Two charged anyons with statistics parameter 2/5 in a trap, between two solvable couplings

Two anyons in a plane gain the phase exp(iπα), α = 2/5, on exchange, and their wavefunction vanishes at contact. They have H = ½(p₁² + p₂² + r₁² + r₂²) + V in oscillator units, with V = 1/r at distance r. E is the lowest level with relative angular momentum α and an unexcited centre of mass.

Bounds are rounded outwards (lower ones down, upper ones up), and λ's fraction of the way between the solvable couplings is rounded down. Relative errors come from the printed numbers.

Write the state as f(r) times the free r^(2/5) exp(−r²/4). On f, H = 12/5 + K + V, and means ⟨…⟩ have the weight r^(9/5) exp(−r²/2). Here Krᵏ = k rᵏ − k(k + 4/5) rᵏ⁻². With V = λ/r and ε = E − 12/5, f = Σcₖrᵏ needs k(k + 4/5)cₖ = λcₖ₋₁ + (k − 2 − ε)cₖ₋₂, with c₀ = 1.

At λ = 0, f = 1 has ε = 0.

To end at degree 1 the series needs ε = 1, and then c₁ = (5/9)λ and c₂ = −5/28 + (25/252)λ². The largest zero of c₂, λ² = 9/5, λ ≈ 1.34164, gives the nodeless ground state f ≈ 1 + 0.7454r.

ε(λ) is concave, being a minimum of linear functions, and λ = 1 lies at least 0.74535 of the way from 0 to 1.34164, so ε ≥ 0.74535 ≥ 0.745. The two exact states, used as trial states, give the tangents 1 × 0.85165 ≤ 0.8517 and 1 − 0.34164 × 0.65981 ≤ 0.7746, whose slopes are their means of 1/r. The chord can be rescaled. Give the first problem 0.28 of the relative kinetic energy and 0.174 of the trap, and the second the rest. They use 1.34164(0.72³ × 0.826)^¼ ≈ 0.9997 of λ, so ε ≥ (7/5)√(0.28 × 0.174) + (12/5)√(0.72 × 0.826) − 7/5 ≥ 0.7598.

At λ = 1 itself, take ε = 0.555, the best from a scan, and stop at degree 1, working with exact coefficients and rounding only for display:
f ≈ 1 + (5/9)r
(K + V − 0.555)f ≈ 0.0005556 + 0.2472r.
Both are positive, so Barta gives ε ≥ 0.555.

⟨Krᵏ⟩ = 0 and ⟨r⟩ = μ = √2 Γ(19/10)/Γ(7/5) ≈ 1.532963 give ⟨r²⟩ = 14/5. So Barta's unrounded f has ⟨f²⟩ ≈ 3.5675, mean 0.555 + 0.214319 and variance 0.002156. The second level is 2 at λ = 0, and it rises with λ, so Temple subtracts 0.002156/(2 − 0.769319).

Against the estimate ε ≈ 0.76830454 from 14 powers:
method | ε | relative error
chord | ≥ 0.745 | 3.0%
rescaled chord | ≥ 0.7598 | 1.1%
series of degree 1 | ≥ 0.555 | 28%
Temple | ≥ 0.76756 | 0.097%
better tangent | ≤ 0.7746 | 0.82%
mean of Barta's f | ≤ 0.7694 | 0.14%
Hence 3.16756 ≤ E ≤ 3.1694.